A gap by homotopy, when a simple bound is too crude: the π electrons of acrolein with its C1–C2 bond stretched to 1.55 Å

Acrolein (C₃H₄O, SMILES C=CC=O, with its heavy atoms numbered from the left), with its C1–C2 bond stretched from 1.33 to 1.55 Å. Bond lengths in Å: C3–O 1.20. We keep 4 electrons in 4 localized RHF/6-31G* orbitals, and freeze the other 26. Filled in the mean field: 1 = π(C3–O), 2 = π(C1–C2). Empty: 3 = π*(C1–C2), 4 = π*(C3–O).
H = Σ h_pq E_pq + ½ Σ (pq|rs) (E_pq E_rs − δ_qr E_ps), where E_pq = a†_p↑ a_q↑ + a†_p↓ a_q↓. It is defined by these rounded integrals, in millihartree, with h_pq = h_qp and (pq|rs) = (qp|rs) = (rs|pq). Any others are small, and are set to zero.
h11 = −1516, h22 = −1206, h33 = −961, h44 = −1119, h12 = −72, h13 = −25, h14 = 32, h23 = 101, h24 = −48, h34 = 62
(11|11) = 586, (11|22) = 213, (11|33) = 203, (11|44) = 511, (22|22) = 409, (22|33) = 427, (22|44) = 260, (33|33) = 477, (33|44) = 244, (44|44) = 543
(12|12) = 8, (13|13) = 10, (14|14) = 145, (23|23) = 134, (24|24) = 25, (34|34) = 12
(11|12) = 18, (11|13) = 47, (11|14) = −100, (11|23) = −40, (11|24) = 51, (11|34) = −16, (22|12) = −9, (22|13) = −20, (22|14) = 40, (22|23) = −18, (22|24) = −36, (22|34) = 20, (33|12) = −16, (33|13) = −27, (33|14) = 33, (33|23) = 12, (33|24) = −45, (33|34) = 17, (44|12) = 31, (44|13) = 32, (44|14) = 6, (44|23) = −54, (44|24) = 58
(12|13) = 3, (12|14) = 17, (12|23) = −17, (12|24) = 11, (12|34) = 3, (13|14) = −20, (13|23) = −16, (13|24) = 8, (13|34) = −1, (14|23) = −6, (14|24) = 9, (14|34) = 18, (23|34) = −31, (24|34) = −7

The aim is a proved window on the lowest singlet level, starting from an operator below H whose levels can be written down. The exact low levels and their states were computed first, by diagonalization. No proof relies on them, but they were used to pose the problem, and help to choose where to start, which bounds to try or keep and when to stop. A ket such as |2ud0⟩ is the normalized, spin-adapted configuration with those occupations n1, n2, …, where u and d are single electrons that raise and lower the running spin by ½ (Condon–Shortley phases, creators in orbital order). Numbers are shown rounded, so 0.00 need not be exactly zero, and bounds are rounded outwards. Any number whose inputs aren't all shown comes from unrounded values, and a list of the lowest or largest may stop within a tie.

Setting up
E₁ ≤ E₂ ≤ … are the levels of H on the 20 singlet configurations of 4 electrons.
Measure energies from ⟨2200|H|2200⟩ = 2h11 + 2h22 + (11|11) + (22|22) + 4(11|22) − 2(12|12) = −2·1516 − 2·1206 + 586 + 409 + 4·213 − 2·8 = −3613. The mean field of |2200⟩, F_pq = h_pq + Σ_r n_r [(pq|rr) − ½(pr|rq)], has F11 = −512, F22 = −379, F33 = 155, F44 = 253, F12 = −63 and F34 = 90, with the rest at most 1 in size.
The lowest diagonal energies:
  |2200⟩ at 0
  ⟨2ud0|H|2ud0⟩ = F33 − F22 − (22|33) + 2(23|23) = 155 + 379 − 427 + 2·134 = 375 (π(C1–C2) → π*(C1–C2))
  ⟨2u0d|H|2u0d⟩ = F44 − F22 − (22|44) + 2(24|24) = 253 + 379 − 260 + 2·25 = 422 (π(C1–C2) → π*(C3–O))
  ⟨u2d0|H|u2d0⟩ = F33 − F11 − (11|33) + 2(13|13) = 155 + 512 − 203 + 2·10 = 484 (π(C3–O) → π*(C1–C2))
  |2020⟩ at 514, |udud⟩ at 532

A trial state for E₁
Let ψ be the normalized lowest state in a trial space of selected configurations, with the mean μ (an upper bound), the residual r = (H − μ)ψ and the variance σ² = |r|². Select |2200⟩. Then μ = 0.0 and σ² = 41800. Adding a configuration f, with residual r and Δ = H_ff − μ, should lower μ by the second-order gain √(Δ²/4 + r²) − Δ/2 ≈ r²/Δ. Each addition cancels its share of σ², but brings new residuals.
Candidates to add:
  |2020⟩ (π(C1–C2)² → π*(C1–C2)²): r = 134, Δ = 514, gain 33, share 43%
  |02ud⟩: r = −28.3, Δ = 1001, gain 0.80, share 2%
  |0202⟩ (π(C3–O)² → π*(C3–O)²): r = 145, Δ = 905, gain 23, share 50%
Add |2020⟩ and |0202⟩, the best two of these for μ. Then μ = −53.57 and σ² = 9510. If the first level is E and the second is at least β > μ, then ⟨(H − E)(H − β)⟩ ≥ 0 gives Temple's bound E ≥ μ − σ²/(β − μ), whose last term is the loss.

Dropping every square
For any occupations ν, put ρ_pp = n_p − ν_p and, for p < q, ρ_pq = E_pq + E_qp. With a and b running over these pairs, H = c + Σ u_a ρ_a + W, where W = ½ Σ (a|b) ρ_a ρ_b and u_pq = h_pq + Σ_r [ν_r (pq|rr) − ½(pr|rq)]. Any part of W with a positive definite matrix is a sum of squares and can be dropped, as in Onsager's argument.
Take ν from |2200⟩, so that u_pq = F_pq + ½ Σ_r (ν_r − 1)(pr|rq):
  u11 = −512 + ½(586 + 8 − 10 − 145) = −292.5
  u22 = −379 + ½(8 + 409 − 134 − 25) = −250
  u33 = 155 + ½(10 + 134 − 477 − 12) = −17.5
  u44 = 253 + ½(145 + 25 − 12 − 543) = 60.5
  u14 = 1 + ½(−100 + 11 + 1 − 6) = −46
  u24 = 1 + ½(17 − 36 + 31 − 58) = −22
  u12 = −55, u13 = 18.5, u23 = −10, u34 = 71.5
There W has the mean ½ Σ (pq|pq)⟨ρ_pq²⟩ = 10 + 145 + 134 + 25 = 314, so c = −314. The rounded matrix (a|b) is positive definite, by an exact check, once 1 is added to each (pq|pq) with p < q. As ρ_pq² ≤ 4, this shows that W ≥ −½·1·4·6 = −12. That leaves the one-electron operator 759 + Σ u_pq E_pq. Rotating the orbitals to diagonalize u turns its diagonal into −337.8, −214.8, −53.4 and 106.4. The lowest fillings in this sector:
  2200, one singlet: 759 − 2·337.76 − 2·214.8 = −346.1
  2110, one singlet: −346.1 + 214.8 − 53.4 = −184.7
  1210, one singlet: −346.1 + 337.8 − 53.4 = −61.7
  2101, one singlet: −346.1 + 214.8 + 106.4 = −24.9
  2020, one singlet: −346.1 + 2·214.8 − 2·53.35 = −23.2
  1201, one singlet: −346.1 + 337.8 + 106.4 = 98.1
  1120, one singlet: −346.1 + 337.76 + 214.79 − 2·53.35 = 99.75
So E₁ ≥ −347, E₂ ≥ −185, E₅ ≥ −24 and E₆ ≥ 98. With β = −185, which isn't above μ, there's no bound yet.

Putting the squares back gradually
Call that one-electron operator B. As V = H − B ≥ 0, every level of H(s) = B + sV rises with s. So start from a level of B that is high enough, and raise s, so that the level below rises towards it. A lower bound on that level there holds for all larger s, which leaves one level fewer to follow (Goerisch's and Plum's homotopy).
The eigenvalues θ₁ ≤ θ₂ ≤ … of H in a trial space of selected configurations (Ritz values) bound the levels from above. Their unit vectors φ_k, with the largest coefficient positive, have residuals r_k = (H − θ_k)φ_k outside that space. Lehmann's bound is Temple's for m states at once. If level m + 1 is at least β > θ_m, then levels 1 to m are at least the eigenvalues, in order, of the matrix L_kl = θ_k δ_kl − r_k·r_l/√((β − θ_k)(β − θ_l)). For every s, select the 19 configurations with at most three electrons moved from |2200⟩. Each bound is L's top eigenvalue. At each stage, scan all the remaining s up to 1, in steps of 0.02, and take the one with the highest bound plus 15s, which favours long steps. The rows show that s, up to two others near it and the one nearest the estimate. The homotopy was run from each of B's levels 3 to 8, in each of two trial spaces. The run below was picked, among those of at most four stages that raise s at least twice, for a wide gap at a low cost.
At s = 0, θ₅ = −23 belongs to 0.52|2020⟩ + 0.48|ud20⟩ + …, in which ⟨V⟩ = 473. So it should reach β = 98 near s = 121/473 = 0.26. From the scan:
  s = 0.14: θ₅ = 51.9, L55 = 51.94 − 40.4/46.1 = 51.1, level 5 ≥ 51
  s = 0.22: θ₅ = 92.4, L55 = 92.4 − 233/5.60 = 50.8, the other entries lift the top eigenvalue to 75.0, level 5 ≥ 75
  s = 0.26: θ₅ = 112.0, too far
Take s = 0.22, so E₅ ≥ 75. There θ₄ = 72.2 leaves no room for another step, but the same matrix gives E₄ ≥ 45.
At s = 0.22, θ₃ = 37 belongs to 0.71|u2d0⟩ − 0.39|2u0d⟩ + …, in which ⟨V⟩ = 350. So it should reach β = 45 near s = 0.22 + 8/350 = 0.24. From the scan:
  s = 0.22: θ₃ = 37.1, L33 = 37.07 − 17.7/7.93 = 34.8, level 3 ≥ 34
  s = 0.24: θ₃ = 43.9, L33 = 43.94 − 24.4/1.06 = 20.9, level 3 ≥ 20
Take s = 0.22, so E₃ ≥ 34.
At s = 0.22, θ₂ = −71 belongs to 0.74|2ud0⟩ − 0.46|2u0d⟩ + …, in which ⟨V⟩ = 491. So it should reach β = 34 near s = 0.22 + 105/491 = 0.43. From the scan:
  s = 0.4: θ₂ = 14.0, L22 = 14.0 − 3.39/20.0 = 13.8, level 2 ≥ 13
  s = 0.44: θ₂ = 32.2, L22 = 32.24 − 10.04/1.76 = 26.5, level 2 ≥ 26
  s = 0.48: θ₂ = 50.2, too far
Take s = 0.44, so E₂ ≥ 26.

Closing the window on E₁
With β = 26, E₁ ≥ −53.57 − 9510/79.6 = −174. From here, aim for a window of at most 5 on E₁.

Improving the trial state for E₁
The largest |r| are 52 on |0022⟩, 48 on |02ud⟩ and 44 on |ud20⟩. Totals above each cut:
  above 30: three configurations, gain 6.4, share 74%
  above 20: six configurations, gain 8.1, share 88%
  above 10: 10 configurations, gain 9.3, share 97%
  above 5: 15 configurations, gain 9.8, share 99.9%
This step's goal is to bring the window on E₁ below 4.6. A cut on |r| at 5 was tried but passed over, for making a trial state all but exact. Of the others that were tried (50, 30, 20 and 10), take the highest that meets the goal. Add all above 10, and then any whose new residuals are above it, which takes the trial space from three to 17 configurations. Then μ = −65.81 and σ² = 117. So E₁ ≥ −65.807 − 117/91.8 = −67.09.

Result
So E₁ lies in [−67.09, −65.8], a window of 1.29. Diagonalization gives E₁ = −65.916 and E₂ = 219 (computed).

A second case: the π electrons of acrolein with its C2–H7 bond stretched to 2.50 Å

Acrolein (C₃H₄O, SMILES C=CC=O, with its heavy atoms numbered from the left), with its C2–H7 bond stretched from 1.08 to 2.50 Å. Bond lengths in Å: C1–C2 1.33; C3–O 1.20. We keep 4 electrons in 4 delocalized RHF/6-31G* orbitals, named by their main parts, and freeze the other 26. Filled in the mean field: 1 = p(C2) + p(C3) + p(O), 2 = p(C1) + p(C2) − p(O). Empty: 3 = p(C1) − p(C2) − p(C3) + p(O), 4 = p(C1) − p(C2) + p(C3) − p(O).
Now H has these integrals:
h11 = −1538, h22 = −1309, h33 = −1128, h44 = −1014, h12 = 50, h13 = 17, h14 = 22, h23 = 94, h24 = 29, h34 = 90
(11|11) = 482, (11|22) = 293, (11|33) = 363, (11|44) = 374, (22|22) = 393, (22|33) = 352, (22|44) = 360, (33|33) = 377, (33|44) = 377, (44|44) = 415
(12|12) = 85, (13|13) = 85, (14|14) = 69, (23|23) = 87, (24|24) = 72, (34|34) = 139
(11|12) = −97, (11|13) = 29, (11|14) = −19, (11|23) = −78, (11|24) = 5, (11|34) = −121, (22|12) = 47, (22|13) = −1, (22|14) = −18, (22|23) = 17, (22|24) = −21, (22|34) = 68, (33|12) = −4, (33|14) = 6, (33|23) = 3, (33|24) = 6, (33|34) = −8, (44|12) = 7, (44|13) = −36, (44|14) = 11, (44|23) = −27, (44|24) = −42, (44|34) = −15
(12|13) = −46, (12|14) = 19, (12|23) = 44, (12|24) = −32, (12|34) = 90, (13|14) = −56, (13|23) = −6, (13|24) = 51, (13|34) = −7, (14|23) = 39, (14|34) = −13, (23|24) = 38, (23|34) = 60, (24|34) = −15

The aim is a proved window on the lowest singlet level, starting from an operator below H whose levels can be written down. Again the exact levels and states were used to pose the problem, and help to choose where to start, which bounds to try or keep and when to stop.

Setting up
E₁ ≤ E₂ ≤ … are the levels of H on the 20 singlet configurations of 4 electrons.
Measure energies from ⟨2200|H|2200⟩ = 2h11 + 2h22 + (11|11) + (22|22) + 4(11|22) − 2(12|12) = −2·1538 − 2·1309 + 482 + 393 + 4·293 − 2·85 = −3817. The mean field of |2200⟩ has F11 = −555, F22 = −415, F33 = 130 and F44 = 313, with the rest at most 2 in size.
The lowest diagonal energies:
  |2200⟩ at 0
  ⟨2ud0|H|2ud0⟩ = F33 − F22 − (22|33) + 2(23|23) = 130 + 415 − 352 + 2·87 = 367
  ⟨u2d0|H|u2d0⟩ = F33 − F11 − (11|33) + 2(13|13) = 130 + 555 − 363 + 2·85 = 492
  ⟨2u0d|H|2u0d⟩ = F44 − F22 − (22|44) + 2(24|24) = 313 + 415 − 360 + 2·72 = 512
  |2020⟩ at 626

A trial state for E₁
Select |2200⟩. Then μ = 0.0 and σ² = 42500.
Candidates to add:
  |2020⟩: r = 87, Δ = 626, gain 12, share 18%
  |20ud⟩: r = 53.7, Δ = 917, gain 3.1, share 7%
  |2002⟩: r = 72, Δ = 968, gain 5.3, share 12%
  |udud⟩: r = −90, Δ = 1014.5, gain 7.9, share 19%
  |0220⟩: r = 85, Δ = 947, gain 7.6, share 17%
  |02ud⟩: r = −79.2, Δ = 1231, gain 5.1, share 15%
  |0202⟩: r = 69, Δ = 1275, gain 3.7, share 11%
Add all but |20ud⟩ and |2002⟩, the best five of these for μ. Then μ = −42.4 and σ² = 11900. Choosing by gain gives μ = −41.0, σ² = 15600.

Dropping every square
Take ν from |2200⟩, so that u_pq = F_pq + ½ Σ_r (ν_r − 1)(pr|rq):
  u11 = −555 + ½(482 + 85 − 85 − 69) = −348.5
  u22 = −415 + ½(85 + 393 − 87 − 72) = −255.5
  u33 = 130 + ½(85 + 87 − 377 − 139) = −42
  u44 = 313 + ½(69 + 72 − 139 − 415) = 106.5
  u12 = 0 + ½(−97 + 47 + 6) = −22
  u13 = 0 + ½(29 + 44 + 13) = 43
  u14 = −1 + ½(−19 − 32 + 7 − 11) = −28.5
  u23 = −7.5, u24 = −11, u34 = 4.5
There W has the mean ½ Σ (pq|pq)⟨ρ_pq²⟩ = 85 + 69 + 87 + 72 = 313, so c = −313. The rounded matrix (a|b) is positive definite, by an exact check, once 1 is added to each (pq|pq) with p < q. As ρ_pq² ≤ 4, this shows that W ≥ −½·1·4·6 = −12. That leaves the one-electron operator 883 + Σ u_pq E_pq. Rotating the orbitals to diagonalize u turns its diagonal into −360.6, −251.9, −35.6 and 108.6. The lowest fillings in this sector:
  2200, one singlet: 883 − 2·360.6 − 2·251.87 = −341.9
  2110, one singlet: −341.94 + 251.87 − 35.6 = −125.7
  1210, one singlet: −341.9 + 360.6 − 35.6 = −16.9
  2101, one singlet: −341.94 + 251.9 + 108.56 = 18.5
  2020, one singlet: −341.9 + 2·251.87 − 2·35.6 = 90.6
  1201, one singlet: −341.94 + 360.6 + 108.56 = 127.2
  1120, one singlet: −341.94 + 360.6 + 251.87 − 2·35.59 = 199.35
So E₁ ≥ −342, E₂ ≥ −126, E₅ ≥ 90 and E₆ ≥ 127. With β = −126, which isn't above μ, there's no bound yet.

Putting the squares back gradually
For every s, select the 19 configurations with at most three electrons moved from |2200⟩. The homotopy was run from each of B's levels 3 to 8, in each of two trial spaces. The run below was picked, among those of at most four stages that raise s at least twice, for a wide gap at a low cost. A run with more stages reached β = 156 (computed).
At s = 0, θ₅ = 91 belongs to 0.95|2020⟩ + 0.27|ud20⟩ + …, in which ⟨V⟩ = 524. So it should reach β = 127 near s = 36/524 = 0.07. From the scan:
  s = 0: θ₅ = 90.6, L55 = 90.63 − 13.5/36.4 = 90.3, level 5 ≥ 90
  s = 0.06: θ₅ = 121.9, L55 = 121.95 − 1.47/5.05 = 121.7, level 5 ≥ 121
  s = 0.08: θ₅ = 132.3, too far
Take s = 0.06, so E₅ ≥ 121.
At s = 0.06, θ₄ = 49 belongs to 0.96|2u0d⟩ − 0.18|u20d⟩ + …, in which ⟨V⟩ = 499. So it should reach β = 121 near s = 0.06 + 72/499 = 0.20. From the scan:
  s = 0.12: θ₄ = 78.6, L44 = 78.6 − 4.64/42.4 = 78.5, level 4 ≥ 78
  s = 0.2: θ₄ = 116.0, L44 = 116.04 − 7.85/4.96 = 114.5, level 4 ≥ 114
  s = 0.24: θ₄ = 134.4, too far
Take s = 0.2, so E₄ ≥ 114.
At s = 0.2, θ₃ = 77 belongs to 0.93|u2d0⟩ − 0.17|2u0d⟩ + …, in which ⟨V⟩ = 422. So it should reach β = 114 near s = 0.2 + 37/422 = 0.29. From the scan:
  s = 0.2: θ₃ = 76.6, L33 = 76.56 − 0.541/37.4 = 76.5, level 3 ≥ 76
  s = 0.28: θ₃ = 108.6, L33 = 108.64 − 0.315/5.36 = 108.6, level 3 ≥ 108
  s = 0.3: θ₃ = 116.2, too far
Take s = 0.28, so E₃ ≥ 108.
At s = 0.28, θ₂ = 16 belongs to 0.99|2ud0⟩ − 0.07|u2d0⟩ + …, in which ⟨V⟩ = 478. So it should reach β = 108 near s = 0.28 + 92/478 = 0.47. From the scan:
  s = 0.38: θ₂ = 63.0, L22 = 63.034 − 2.14/45.0 = 62.99, level 2 ≥ 62
  s = 0.46: θ₂ = 99.5, L22 = 99.47 − 12.84/8.53 = 97.96, level 2 ≥ 97
  s = 0.48: θ₂ = 108.4, too far
  s = 0.5: θ₂ = 117.3, too far
Take s = 0.46, so E₂ ≥ 97.

Closing the window on E₁
With β = 97, E₁ ≥ −42.4 − 11900/139.4 = −128. From here, aim for a window of at most 10 on E₁.

Improving the trial state for E₁
The largest |r| are 73 on |20ud⟩, 60 on |2002⟩ and 37 on |0022⟩. This step's goal is to bring the window on E₁ below 9.2. Of the cuts on |r| that were tried (50, 30 and 20), take the highest that meets the goal. Add all above 20, which takes the trial space from six to 11 configurations. Then μ = −55.4 and σ² = 1130. So E₁ ≥ −55.4 − 1130/152 = −62.9.

Result
So E₁ lies in [−62.9, −55.4], a window of 7.5. Diagonalization gives E₁ = −57.10 and E₂ = 289 (computed).